Choosing moments to bound the energy of a C₁₂H₁₂ non-Kekulé diradical with one pentagon in the Hubbard model

The molecule is C₁₂H₁₂, with the SMILES [CH2]C(=C)C=C1C=CC(C([CH2])=C)=C1. Its 12 carbons, numbered in that order, have one π orbital each, and the 12 bonds are 1–2–3, 4–5–…–10, 2–4, 5–12, 8–12 and 9–11. The Hamiltonian is H = −t Σ hᵢⱼ + U Σ nᵢ↑nᵢ↓, where hᵢⱼ = Σσ (c†ᵢσ cⱼσ + h.c.) hops along a bond. Here t = 1 and U = 1.5, so energies are in units of t.

E₀ is the lowest energy of this finite lattice model with 12 π electrons. Which of nine families of constraints raise a lower bound on it most?

Bounds are rounded outwards (lower ones down, upper ones up), and in the table of candidates, shares between 1.5% and 2% are rounded down. Unless stated otherwise, gaps and percentages come from the printed numbers.

The Hückel levels are −2.301, −1.854, −1.480, −0.788, −0.561, 0 (twice), 0.192, 1.165, 1.520, 2 and 2.107, so 12 free electrons leave an open shell, with two in the two orbitals at 0, at a total of −13.97. With the interaction, the best determinant found, which breaks spin symmetry with |n↑ − n↓| up to 0.63, gives E₀ ≤ −9.9090, and a Lanczos vector of spin 0 over 853,776 determinants gives E₀ ≤ −10.3116. Their difference, 0.4026, serves as the correlation energy.

A ground state makes the matrix ⟨A†B⟩ positive semidefinite for A, B in any list of operators, and has ⟨A†(Σnᵢ − 12)⟩ = 0, so the least ⟨H⟩ under these conditions is a lower bound. The first list has 1, cᵢσ, nᵢ, nᵢ↑nᵢ↓, cᵢ↑cᵢ↓, the spins Sᵢ and their adjoints. Averaging over spin rotations and the four permutations of the atoms that preserve H leaves 347 unknown moments, and the bound is −13.8058. No state has the optimal moments found. They make atom 2 empty, single and double with probabilities p₀ = 0.000, p₁ = 1.000 and p₂ = 0.000, for which Cauchy–Schwarz limits √(⟨h₁₂⟩² + ⟨h₂₃⟩² + ⟨h₂₄⟩²) to √(8p₁)(√p₀ + √p₂) = 0.00, yet they have √(1.268² + 1.268² + 0.863²) = 1.99.

At atom 2 the equations of motion are
  [c₂↑, H] = −c₁↑ − c₃↑ − c₄↑ + 1.5n₂↓c₂↑,
  [n₂↓c₂↑, H] = 1.5n₂↓c₂↑ − (n₂↓c₁↑ − S⁻₂c₁↓ + c†₁↓c₂↑c₂↓) − (n₂↓c₃↑ − S⁻₂c₃↓ + c†₃↓c₂↑c₂↓) − (n₂↓c₄↑ − S⁻₂c₄↓ + c†₄↓c₂↑c₂↓).
They suggest some of these nine candidates, each taken together with adjoints, spin-rotated images and i ↔ j:
- Hubbard operators: nᵢ↓cᵢ↑ on the 12 atoms
- bond hops: c†ᵢσ cⱼσ′ on the 12 bonds
- bond pairs: cᵢσ cⱼσ′ on the 12 bonds
- spin-dressed electrons: Sᶻᵢcⱼ↑ + S⁻ᵢcⱼ↓ on the 12 bonds
- charge-dressed electrons: nᵢcⱼ↑ on the 12 bonds
- spin twists: Sᵢ×Sⱼ on the 12 bonds
- distant spin dressings: Sᶻᵢcₖ↑ + S⁻ᵢcₖ↓ on the 16 pairs i, k two bonds apart
- two-site density matrices: ρ ⪰ 0 on the 12 bonds
- stationarity conditions: ⟨[H, A†B]⟩ = 0, true of any eigenstate, for A and B of the form cᵢ↑ or nᵢ↓cᵢ↑

Each round tries every candidate left. The table gives the share of the remaining gap that it closes, and the best is kept. A row ends when its family is kept, and too large means over 3500 moments. Nothing tried in round 6 reaches 2%, so we stop there. Figures for sets whose bounds aren't printed use unrounded values.

candidate | round 1 | round 2 | round 3 | round 4 | round 5 | round 6
Hubbard operators | 83%
bond hops | 70% | 4% | 11% | 1.5% | 2%
bond pairs | 41% | 0% | 0% | 0% | 0% | too large
spin-dressed electrons | 0% | 60%
charge-dressed electrons | 53% | 13% | 14% | 10%
spin twists | 0% | 0% | 3% | 0.1% | 0% | too large
distant spin dressings | 0% | 56% | 64%
two-site density matrices | 33% | 0% | 0.4% | 1% | 0% | 1%
stationarity conditions | 0% | 0.1% | 4% | 1% | 1% | too large

round | added | moments | largest block | seconds for the kept set | E₀ ≥ | gap/correlation energy
1 | Hubbard operators | 486 | 20 | 0.2 | −10.8900 | 144%
2 | spin-dressed electrons | 988 | 40 | 0.7 | −10.5436 | 58%
3 | distant spin dressings | 2067 | 66 | 4.9 | −10.3948 | 21%
4 | charge-dressed electrons | 3163 | 86 | 16 | −10.3867 | 19%
5 | bond hops | 3449 | 86 | 20 | −10.3851 | 18%

The spin-dressed electrons work together with the Hubbard operators: they raise the bound by under 0.001 in round 1, but by 0.3464 in round 2. Once the Hubbard operators are in, the gain from bond hops falls from 2.441 to 0.023. Leaving one family out of the final set multiplies its gap by 5.7 (Hubbard operators), 2.3 (spin-dressed electrons), 2.5 (distant spin dressings), 1.11 (charge-dressed electrons) and 1.02 (bond hops).

Here are some uncertified moments of the optima found, beside the symmetry-averaged trial state's. Spin correlations are left out where the energy needn't fix them yet.

moment | round 1 | round 2 | round 5 | trial state
⟨n₁⟩ | 0.984 | 0.980 | 0.966 | 0.963
⟨n₂⟩ | 0.990 | 0.983 | 0.984 | 0.984
⟨n₄⟩ | 0.931 | 0.876 | 0.868 | 0.845
⟨n₅⟩ | 1.024 | 1.011 | 1.009 | 1.006
⟨n₆⟩ | 1.036 | 1.068 | 1.064 | 1.067
⟨n₁↑n₁↓⟩ | 0.071 | 0.093 | 0.101 | 0.105
⟨n₂↑n₂↓⟩ | 0.191 | 0.189 | 0.195 | 0.198
⟨n₄↑n₄↓⟩ | 0.103 | 0.114 | 0.124 | 0.126
⟨n₅↑n₅↓⟩ | 0.192 | 0.202 | 0.204 | 0.209
⟨n₆↑n₆↓⟩ | 0.168 | 0.212 | 0.216 | 0.226
⟨h₁₂⟩ | 1.204 | 1.176 | 1.191 | 1.205
⟨h₂₄⟩ | 0.916 | 0.943 | 0.900 | 0.868
⟨h₄₅⟩ | 1.227 | 1.314 | 1.352 | 1.390
⟨h₅₆⟩ | 0.928 | 0.881 | 0.845 | 0.825
⟨h₅,₁₂⟩ | 0.979 | 0.933 | 0.923 | 0.899
⟨S₁·S₂⟩ | – | −0.237 | −0.215 | −0.219
⟨S₂·S₄⟩ | – | −0.144 | −0.111 | −0.095
⟨S₄·S₅⟩ | – | −0.257 | −0.248 | −0.254
⟨S₅·S₆⟩ | – | −0.121 | −0.092 | −0.079

The mean occupations per one-electron orbital, each rounded on its own, are:

level | round 1 | round 2 | round 5 | trial state
−2.301 | 1.986 | 1.983 | 1.978 | 1.978
−1.854 | 1.979 | 1.963 | 1.968 | 1.967
−1.480 | 1.966 | 1.962 | 1.965 | 1.961
−0.788 | 1.871 | 1.906 | 1.908 | 1.914
−0.561 | 1.732 | 1.872 | 1.870 | 1.925
0.000 | 0.963 | 0.981 | 0.989 | 1.000
0.192 | 0.446 | 0.219 | 0.198 | 0.117
1.165 | 0.040 | 0.048 | 0.050 | 0.051
1.520 | 0.025 | 0.037 | 0.034 | 0.036
2.000 | 0.015 | 0.025 | 0.026 | 0.026
2.107 | 0.014 | 0.023 | 0.025 | 0.024

With the multipliers checked in interval arithmetic, the families kept give −10.3851 ≤ E₀ ≤ −10.3116. For other values of U, here is the bracket with the first list and Hubbard operators, and the share of it that one more family closes.

U | 1 | 2 | 4 | 8 | 16
E₀ ≤ | −11.415 | −9.321 | −6.398 | −3.662 | −1.907
E₀ ≥ | −11.775 | −10.117 | −7.755 | −5.060 | −2.848
bond hops | 3% | 6% | 8% | 7% | 5%
bond pairs | 0% | 0% | 0% | 0% | 0%
spin-dressed electrons | 61% | 60% | 58% | 59% | 64%
charge-dressed electrons | 12% | 14% | 17% | 19% | 16%
spin twists | 0% | 0% | 0% | 0% | 0%
distant spin dressings | 63% | 50% | 34% | 22% | 11%
two-site density matrices | 0% | 0% | 0% | 0% | 0%
stationarity conditions | 0.1% | <0.1% | 0% | 0% | 0%